Matching powers in a factorization for a quartic potential in three dimensions

(a) A particle in three dimensions has H = −∇² + V with V = r⁴/4 + r²/2 − 2r (ħ²/2m = 1). E₀ is its lowest energy. Choose the factorization so as to cancel as much of V as possible. Does it give E₀ exactly?
(b) As in (a), with V = 4r⁴ + 2r² − 8r.
(c) As in (a), with V = 9r⁴ + 3r² − 12r.

Bounds are rounded outwards (lower ones down, upper ones up). Gaps and percentages come from the rounded numbers as printed.

(a) The ground state has no node, so work among radial states. Here ∇²ψ = ψ″ + 2ψ′/r, with weight r².

For real W(r), integrating ‖ψ′ + Wψ‖² by parts gives H = A†A + U, with A = d/dr + W and U = V + div W − W², where div W = W′ + 2W/r (it is enough to treat ψ that vanish near r = 0). As A†A ≥ 0, E₀ ≥ inf U, and a number lies under U if the difference can be written with no negative term. Take W = ar² + br + k, and cancel the coefficients in U of
  r⁴: 1/4 − a² = 0, take a = 1/2
  r³: −2ab = −b = 0, so b = 0
  r²: −2ak − b² + 1/2 = 1/2 − k = 0, so k = 1/2

With W = r²/2 + 1/2,
  div W = 2r + 1/r and W² = r⁴/4 + r²/2 + 1/4
  U = 1/r − 1/4
  r(U + 1/4) = 1 ≥ 0
so E₀ ≥ −1/4 = −0.25, though not with equality, as U isn't constant.

It pays to cancel less. For W = 3r/4,
  div W = 9/4 and W² = 9r²/16
  U = r⁴/4 − r²/16 − 2r + 9/4
  U − 1/4 = r⁴/4 − r²/16 − 2r + 2 = (r − 5/4)²(r²/4 + 5r/8 + 19/64) + (13/16)(r − 11/8)² ≥ 0
so E₀ ≥ 1/4 = 0.25.

Upper bound. The mean energy of any trial state is at least E₀. The state ψ = e^(−a²r²/2) has ⟨rⁿ⁺²⟩/⟨rⁿ⟩ = (n + 3)/(2a²) and ⟨r⟩ = 2/(√π·a), and kinetic energy 3a²/2. So ⟨H⟩ = 3a²/2 + 15/(16a⁴) + 3/(4a²) − 4/(√π·a), which has a minimum near a = 1.00, and a = 1 gives E₀ ≤ 3/2 + 15/16 + 3/4 − 4/√π = 51/16 − 4/√π < 0.931.

So 0.250 ≤ E₀ ≤ 0.931, a gap of 32% of the zero-point energy (2.11). Numerically (uncertified) E₀ ≈ 0.8589. On the same scale the lower bounds −0.250 and 0.250 miss it by 53% and 29%, and the upper by 3.4%.

(b) Take W = ar² + br + k, and cancel the coefficients in U of
  r⁴: 4 − a² = 0, take a = 2
  r³: −2ab = −4b = 0, so b = 0
  r²: −2ak − b² + 2 = 2 − 4k = 0, so k = 1/2

With W = 2r² + 1/2,
  div W = 8r + 1/r and W² = 4r⁴ + 2r² + 1/4
  U = 1/r − 1/4
  r(U + 1/4) = 1 ≥ 0
so E₀ ≥ −1/4 = −0.25, though not with equality, as U isn't constant.

It pays to cancel less. For W = 29r²/16 + r/2,
  div W = 29r/4 + 3/2 and W² = 841r⁴/256 + 29r³/16 + r²/4
  U = 183r⁴/256 − 29r³/16 + 7r²/4 − 3r/4 + 3/2
  U − 11/8 = 183r⁴/256 − 29r³/16 + 7r²/4 − 3r/4 + 1/8 = (r − 2/3)²[(183/256)(r − 110/183)² + 269/11712] + r²/192 + r/144 ≥ 0
so E₀ ≥ 11/8 = 1.375.

Upper bound. The state ψ = e^(−a²r²/2) has ⟨rⁿ⁺²⟩/⟨rⁿ⟩ = (n + 3)/(2a²) and ⟨r⟩ = 2/(√π·a), and kinetic energy 3a²/2. So ⟨H⟩ = 3a²/2 + 15/a⁴ + 3/a² − 16/(√π·a), which has a minimum near a = 1.55, and a = 3/2 gives E₀ ≤ 27/8 + 80/27 + 4/3 − 32/(3√π) < 1.654.

So 1.375 ≤ E₀ ≤ 1.654, a gap of 5.5% of the zero-point energy (5.07). Numerically (uncertified) E₀ ≈ 1.4071. On the same scale the lower bounds −0.250 and 1.375 miss it by 33% and 0.63%, and the upper by 4.9%.

(c) Take W = ar² + br + k, and cancel the coefficients in U of
  r⁴: 9 − a² = 0, take a = 3
  r³: −2ab = −6b = 0, so b = 0
  r²: −2ak − b² + 3 = 3 − 6k = 0, so k = 1/2

With W = 3r² + 1/2,
  div W = 12r + 1/r and W² = 9r⁴ + 3r² + 1/4
  U = 1/r − 1/4
  r(U + 1/4) = 1 ≥ 0
so E₀ ≥ −1/4 = −0.25, though not with equality, as U isn't constant.

It pays to cancel less. For W = 11r²/4 + 7r/12,
  div W = 11r + 7/4 and W² = 121r⁴/16 + 77r³/24 + 49r²/144
  U = 23r⁴/16 − 77r³/24 + 383r²/144 − r + 7/4
  U − 19/12 = 23r⁴/16 − 77r³/24 + 383r²/144 − r + 1/6 = (r − 3/4)²[(23/16)(r − 101/276)² + 237/2944] + r/768 + 161/12288 ≥ 0
so E₀ ≥ 19/12 > 1.58.

Upper bound. The state ψ = e^(−a²r²/2) has ⟨rⁿ⁺²⟩/⟨rⁿ⟩ = (n + 3)/(2a²) and ⟨r⟩ = 2/(√π·a), and kinetic energy 3a²/2. So ⟨H⟩ = 3a²/2 + 135/(4a⁴) + 9/(2a²) − 24/(√π·a), which has a minimum near a = 1.76, and a = 5/3 gives E₀ ≤ 25/6 + 2187/500 + 81/50 − 72/(5√π) < 2.04.

So 1.58 ≤ E₀ ≤ 2.04, a gap of 7.0% of the zero-point energy (6.58). Numerically (uncertified) E₀ ≈ 1.622. On the same scale the lower bounds −0.25 and 1.58 miss it by 28% and 0.64%, and the upper by 6.4%.